Six spin-½ bosons on Haldane's sphere at 2l = 8 with Coulomb repulsion, total spin 0

N = 6 spin-½ bosons share the 9 orbitals of one Landau level on a sphere, a finite shell with l = 4. That is one flux quantum above the value 2l = (3/2) N − 2 of Halperin's singlet ν = 2/3 state. With n_m the number of pairs of angular momentum 2l − m (spin triplets for even m, singlets otherwise), and Haldane's pseudopotentials V_m as coefficients,
H = 0.9872 n₀ + 0.5085 n₁ + 0.3937 n₂ + 0.3394 n₃ + 0.308 n₄ + 0.2883 n₅ + 0.2757 n₆ + 0.2682 n₇ + 0.2647 n₈.
These are the rounded values for 1/r (in units of e²/εℓ) in the n = 0 Landau level, with r the chord in magnetic lengths ℓ and radius √4. There is no neutralizing background. Bound the lowest energy E with total spin S = 0.

Bounds are rounded outwards (lower ones down, upper ones up), and the certificate's constant down. Gaps come from the printed numbers.

The 9 numbers n_m ≥ 0 sum to 15, of which S(S + 1)/2 + 3N(N − 2)/8 = 9 are triplets. Spread evenly over the pair states they give 7.627, the mean energy of all 4,950 states with S = S_z = 0. The best S = 0 vector in 1,525 occupation states (90 ms) gives E ≤ 5.567. Gaps to the upper bound are given as shares of the 2.060 gained below that mean.

Minimizing ⟨H⟩ over mean n_m, under conditions that every state obeys, bounds E from below. The rank-k density multipole has the square G_k = 6 + 2 Σ R_k(m) n_m ≥ 0, where the 6j symbol in R_k(m) = 9(−1)^m{4 4 8−m; 4 4 k} makes it a polynomial in x = (8 − m)(9 − m)/40 − 1: R₁ = x, R₂ = (120 x² + 3 x − 40)/77. The spin density gives G′_k = 18 + 2 (Σ_triplet − 3 Σ_singlet) R_k n_m ≥ 0.
With G₁ alone, the minimum 5.275 has n₂ = 60/11, n₃ = 6 and n₄ = 39/11, where R₁ ≈ 0.050, −0.250, −0.500 and G₁ = 0.
With G₁ and G₂ alone, the minimum 5.429 has n₁ ≈ 0.470, n₂ = 9, n₃ = 30/13 and n₇ = 29/9, where R₂ ≈ −0.255, −0.514, −0.432, 0.850 and G₁ = G₂ = 0.
With G₁, …, G₃ alone, the minimum 5.433 has n₁ ≈ 0.524, n₂ = 9, n₃ = 80/39, n₅ = 14/33 and n₇ = 3, where R₃ ≈ −0.509, −0.155, 0.318, 0.248, −0.700 and G₁ = G₂ = G₃ = 0.
Each row gives the bound, and the multipole that its minimum violates most (relative to its constant term), both from unrounded n_m.
conditions | E ≥ | gap | worst multipole | time
G_k, k ≤ 1 | 5.275 | 14% | G₂ = −5.8 | <1 ms
G_k, k ≤ 2 | 5.429 | 6.7% | G′₂ = −0.98 | 1 ms
G_k, k ≤ 3 | 5.433 | 6.5% | G′₂ = −0.98 | 1 ms
all G_k, G′_k | 5.433 | 6.5% | all ≥ 0 | 5 ms
Onsager's choice, subtracting the potential's own multipole expansion, gives 4.955 (gap 30%).

A rounded certificate for the full linear program subtracts
0.1299 G₁ + 0.0532 G₂ + 0.011 G₃ + 0.0004 G′₂ − 0.003 (triplets − 9)
from H, leaving the constant −1.19880 and pair energies ≥ 0.44201. So E ≥ 15·0.44201 − 1.19880 ≥ 5.431. The best trial state's excess of 0.136 over that sits, by unrounded values, in G₂ (45%), G₃ (28%), G₁ (10%), n₄ (8%) and G′₂ (6%), with the other 3% in smaller terms. The unrounded certificate, which isn't printed, proves the stronger 5.433.

In all, 5.433 ≤ E ≤ 5.567, with the lower bound from the unrounded certificate.

The mean n_m at each optimum, and the structure factor from all the unrounded n_m (uncertified):
m | x | spread evenly | linear program | best trial
0 | 0.80 | 3.40 | 0 | 0.005
1 | 0.40 | 2.50 | 0.54 | 2.93
2 | 0.05 | 2.60 | 8.92 | 4.81
3 | −0.25 | 1.83 | 2.15 | 1.43
4 | −0.50 | 1.80 | 0 | 2.48
5 | −0.70 | 1.17 | 0.39 | 1.18
6 | −0.85 | 1.00 | 0 | 1.38
7 | −0.95 | 0.50 | 2.92 | 0.46
8 | −1.00 | 0.20 | 0.08 | 0.33
G_k/6 for k = 1, …, 8, linear program: 0, 0, 0, 2.66, 1.78, 1.31, 1.32, 0.21.
Best trial: 0.02, 0.19, 0.58, 1.07, 1.29, 1.31, 1.18, 1.20.

The same conditions, spin by spin:
S | E ≥ | E ≤
0 | 5.433 | 5.567
1 | 5.430 | 5.570
2 | 5.425 | 5.857
3 | 5.428 | 6.053
No spin is excluded for the ground state. A Zeeman term −B S_z forces S = 3 when B > 0.628.